Kambe's coupling scheme for a Heisenberg magnet on a trigonal bipyramid

Site i has spin sᵢ and spin vector Sᵢ (ħ = 1). Find the lowest eigenvalue E₀, and the fields h at which the magnetization jumps when −hΣᵢ Sᵢᶻ is added, for
  (a) H = S₁·S₂ + S₁·S₃ + 3S₁·S₄ + 3S₁·S₅ + S₂·S₃ + 3S₂·S₄ + 3S₂·S₅ + 3S₃·S₄ + 3S₃·S₅, with all spins 1/2
  (b) H = 5S₁·S₂ + 4S₁·S₃ + 3S₁·S₄ + 3S₁·S₅ + 4S₂·S₃ + 3S₂·S₄ + 3S₂·S₅ + 3S₃·S₄ + 3S₃·S₅, with all spins 1/2
  (c) H = 5S₁·S₂ + S₁·S₃ + 2S₁·S₄ + 2S₁·S₅ + S₂·S₃ + 2S₂·S₄ + 2S₂·S₅ + 2S₃·S₄ + 2S₃·S₅, with all spins 1/2
  (d) H = −2S₁·S₂ + 5S₁·S₃ + 2S₁·S₄ + 2S₁·S₅ + 5S₂·S₃ + 2S₂·S₄ + 2S₂·S₅ + 2S₃·S₄ + 2S₃·S₅, with all spins 1/2

(a) Let A = S₁ + S₂, B = A + S₃, C = S₄ + S₅, S = B + C. Then
  H = S₁·S₂ + A·S₃ + 3B·C = −B² − (3/2)C² + (3/2)S² − 9/8.
These squares commute, a group of spin p has the square p(p + 1), and only the triangle rule ties their spins. For each spin of each group, keep the least sum of the terms within it, with the spins of its two parts that reach it:
  For A, spin 0 gives 0; 1 gives 0
  For B, spin 1/2 from (0, 1/2) gives −3/4; 3/2 from (1, 1/2) gives −15/4
  For C, spin 0 gives 0; 1 gives −3
  For S, spin 1/2 from (3/2, 1) gives −15/4 − 3 + 9/8 = −45/8; 3/2 from (3/2, 1) gives −15/4 − 3 + 45/8 = −9/8; 5/2 from (3/2, 1) gives −15/4 − 3 + 105/8 = 51/8

So E₀ = −45/8 − 9/8 = −27/4, at total spin 1/2. Every square is at its own optimum. The slopes of the lower convex hull of the last line are the fields: the magnetization jumps to 3/2 at h = 9/2 and to 5/2 at h = 15/2.

(b) With the same groups,
  H = 5S₁·S₂ + 4A·S₃ + 3B·C = (1/2)A² + (1/2)B² − (3/2)C² + (3/2)S² − 21/4.
The least partial sums are
  For A, spin 0 gives 0; 1 gives 1
  For B, spin 1/2 from (0, 1/2) gives 3/8; 3/2 from (1, 1/2) gives 1 + 15/8 = 23/8
  For C, spin 0 gives 0; 1 gives −3
  For S, spin 1/2 from (1/2, 1) gives 3/8 − 3 + 9/8 = −3/2; 3/2 from (1/2, 1) gives 3/8 − 3 + 45/8 = 3; 5/2 from (3/2, 1) gives 23/8 − 3 + 105/8 = 13

So E₀ = −3/2 − 21/4 = −27/4, at total spin 1/2. Every square is at its own optimum. The magnetization jumps to 3/2 at h = 9/2 and to 5/2 at h = 10.

(c) With the same groups,
  H = 5S₁·S₂ + A·S₃ + 2B·C = 2A² − (1/2)B² − C² + S² − 33/8.
The least partial sums are
  For A, spin 0 gives 0; 1 gives 4
  For B, spin 1/2 from (0, 1/2) gives −3/8; 3/2 from (1, 1/2) gives 4 − 15/8 = 17/8
  For C, spin 0 gives 0; 1 gives −2
  For S, spin 1/2 from (1/2, 1) gives −3/8 − 2 + 3/4 = −13/8; 3/2 from (1/2, 1) gives −3/8 − 2 + 15/4 = 11/8; 5/2 from (3/2, 1) gives 17/8 − 2 + 35/4 = 71/8

So E₀ = −13/8 − 33/8 = −23/4, at total spin 1/2. Minimizing each square separately would give −29/4, 26% too low. The magnetization jumps to 3/2 at h = 3 and to 5/2 at h = 15/2.

(d) With the same groups,
  H = −2S₁·S₂ + 5A·S₃ + 2B·C = −(7/2)A² + (3/2)B² − C² + S² − 3/8.
The least partial sums are
  For A, spin 0 gives 0; 1 gives −7
  For B, spin 1/2 from (1, 1/2) gives −7 + 9/8 = −47/8; 3/2 from (1, 1/2) gives −7 + 45/8 = −11/8
  For C, spin 0 gives 0; 1 gives −2
  For S, spin 1/2 from (1/2, 1) gives −47/8 − 2 + 3/4 = −57/8; 3/2 from (1/2, 1) gives −47/8 − 2 + 15/4 = −33/8; 5/2 from (3/2, 1) gives −11/8 − 2 + 35/4 = 43/8

So E₀ = −57/8 − 3/8 = −15/2, at total spin 1/2. Every square is at its own optimum. The magnetization jumps to 3/2 at h = 3 and to 5/2 at h = 19/2.